Lowest level of a quantum-well structure with 150 meV barriers

In this cross-section the outer rectangles reach to infinity. The inner columns are 5, 6 and 5 nm wide, and the inner rows, from the top, 8 and 6 nm high.

  1    2   [3]  [4]   5
  6   [7]  [8]  [9]  10
[11] [12] [13] [14]  15
 16   17  [18]  19   20

Brackets mark the well material, with V = 0 and effective mass m = 0.067. Elsewhere V = 150 meV and m = 0.084. Bound the lowest level E of −∇·c∇ + V in the plane, where c = (38.1/m) meV·nm², and its binding energy below the continuum of the quantum wells. Then bound the probabilities of some well-occupied rectangles.

Bounds, including those on the binding energy and probabilities, are rounded outwards (lower ones down, upper ones up). Gaps, binding energies and the probabilities' ranges come from the printed bounds.

In meV and nm, c = 568.7 in the well and 453.6 outside. Motion along any one column or row costs at least that line's one-dimensional lowest level ε.

line | well widths | ε ≥
column 1, 6, 11, 16 | 6 nm | 50.7
column 2, 7, 12, 17 | 14 nm | 16.5
column 3, 8, 13, 18 | unbounded | 0
column 4, 9, 14, 19 | unbounded | 0
column 5, 10, 15, 20 | no well | 150
row 1, 2, 3, 4, 5 | 11 nm | 23.5
row 6, 7, 8, 9, 10 | 16 nm | 13.4
row 11, 12, 13, 14, 15 | unbounded | 0
row 16, 17, 18, 19, 20 | 6 nm | 50.7

The outermost lines put the continuum's edge between 23.5917 and 23.5918. With ε as the potential along the other axis, and the smaller c throughout, the adiabatic bound is E ≥ 13.7 by columns and 16.2 by rows. Hard walls around an 11 nm strip give E ≤ 568.7×π²/121 ≤ 46.4, too high to show binding.

Hersch's method gives each shared border its own number p, and adds p∫ψ² over that border to the energy on one side and −p∫ψ² on the other, which changes nothing in total. Each rectangle then separates into intervals with these Robin coefficients at their ends (c∂ψ/∂n + pψ = 0), and E is at least the lowest rectangle's level. The table gives each interval's two coefficients and its ground state, with rounded constants and coordinates measured within the rectangle, and adds up the exact levels, each rounded down.

rectangle | x ends: ground state | y ends: ground state | level ≥
1 | (open, −204): exp(0.450x) | (−130, open): exp(−0.287y) | 150 − 91.8 − 37.3 = 20.9
2 | (204, −214): cosh(0.472x + 1.9) | (−112, open): exp(−0.247y) | 150 − 101.1 − 27.7 = 21.2
3 | (214, 16): sin(0.203x + 0.49) | (−38, open): exp(−0.0668y) | 23.3 − 2.6 = 20.7
4 | (−16, 240): sin(0.198(5−x) + 0.44) | (−26, open): exp(−0.0457y) | 22.3 − 1.2 = 21.1
5 | (−240, open): exp(−0.529x) | (−18, open): exp(−0.0397y) | 150 − 127.0 − 0.8 = 22.2
6 | (open, −220): exp(0.485x) | (−100, 130): sinh(0.219(8−y) + 1.0) | 150 − 106.8 − 21.7 = 21.5
7 | (220, −48): sin(0.135x + 0.34) | (10, 112): cos(0.137y − 0.13) | 10.4 + 10.6 = 21.0
8 | (48, 40): cos(0.155x − 0.50) | (24, 38): cos(0.112y − 0.36) | 13.5 + 7.1 = 20.6
9 | (−40, 246): sin(0.160(5−x) + 0.36) | (26, 26): cos(0.104y − 0.42) | 14.6 + 6.1 = 20.7
10 | (−246, open): exp(−0.542x) | (24, 18): cos(0.104y − 0.47) | 150 − 133.5 + 4.9 = 21.4
11 | (open, −104): exp(0.183x) | (238, 100): sin(0.265y + 0.56) | −19.1 + 40.0 = 20.9
12 | (104, −38): sin(0.0958x + 0.48) | (184, −10): sin(0.165y + 0.47) | 5.2 + 15.5 = 20.7
13 | (38, 52): cos(0.156x − 0.40) | (106, −24): sin(0.112y + 0.54) | 13.8 + 7.0 = 20.8
14 | (−52, 250): sin(0.136(5−x) + 0.30) | (172, −26): sin(0.137y + 0.43) | 10.4 + 10.7 = 21.1
15 | (−250, open): exp(−0.551x) | (186, −24): sin(0.147y + 0.34) | 150 − 137.8 + 9.7 = 21.9
16 | (open, −44): exp(0.0970x) | (open, −238): exp(0.525y) | 150 − 4.3 − 124.9 = 20.8
17 | (44, −150): cosh(0.343x + 0.29) | (open, −184): exp(0.406y) | 150 − 53.4 − 74.7 = 21.9
18 | (150, 170): cos(0.269x − 0.78) | (open, −106): exp(0.186y) | 41.1 − 19.8 = 21.3
19 | (−170, 154): cosh(0.376(5−x) + 1.5) | (open, −172): exp(0.379y) | 150 − 64.1 − 65.3 = 20.6
20 | (−154, open): exp(−0.340x) | (open, −186): exp(0.410y) | 150 − 52.3 − 76.3 = 21.4

Hence E ≥ 20.6, set by rectangles 8 and 19. Subdividing tightens this. Each row below uses the optimal p on its grid for the lower bound, and Rayleigh–Ritz with piecewise biquadratic functions for the upper one. Those end in exponential tails.

parts per inner side | per open side | numbers p | lower | upper | gap/binding | time
1 | 1 | 31 | 20.90 | 22.41 | 72% | 9 ms
2 | 2 | 142 | 21.32 | 21.61 | 14% | 30 ms
4 | 4 | 604 | 21.443 | 21.489 | 2.2% | 70 ms
8 | 8 | 2488 | 21.472 | 21.483 | 0.52% | 0.3 s
16 | 17 | 10676 | 21.4798 | 21.4825 | 0.13% | 2.1 s

It binds by 2.1092 to 2.1120 meV (the table divides by the first), where the adiabatic bound allows 7.4 and the certificate 3.0.

Add a potential ±v where the ground state has probability P. As a trial state it gives E(±v) ≤ E ± vP, so with E ≤ 21.4825, Hersch's lower bounds on E(+v) and E(−v) confine P.

place | v | E(+v) ≥ | E(−v) ≥ | proved range of P | best trial state
8 | 1 | 21.7092 | 21.2278 | 22.6% to 25.5% | 24.1%
3 | 1 | 21.6377 | 21.2905 | 15.5% to 19.2% | 17.3%
4 | 1 | 21.5861 | 21.3482 | 10.3% to 13.5% | 11.9%
13 | 2 | 21.6948 | 21.2321 | 10.6% to 12.6% | 11.6%
the barrier | 5 | 21.6529 | 21.2840 | 3.4% to 4.0% | 3.7%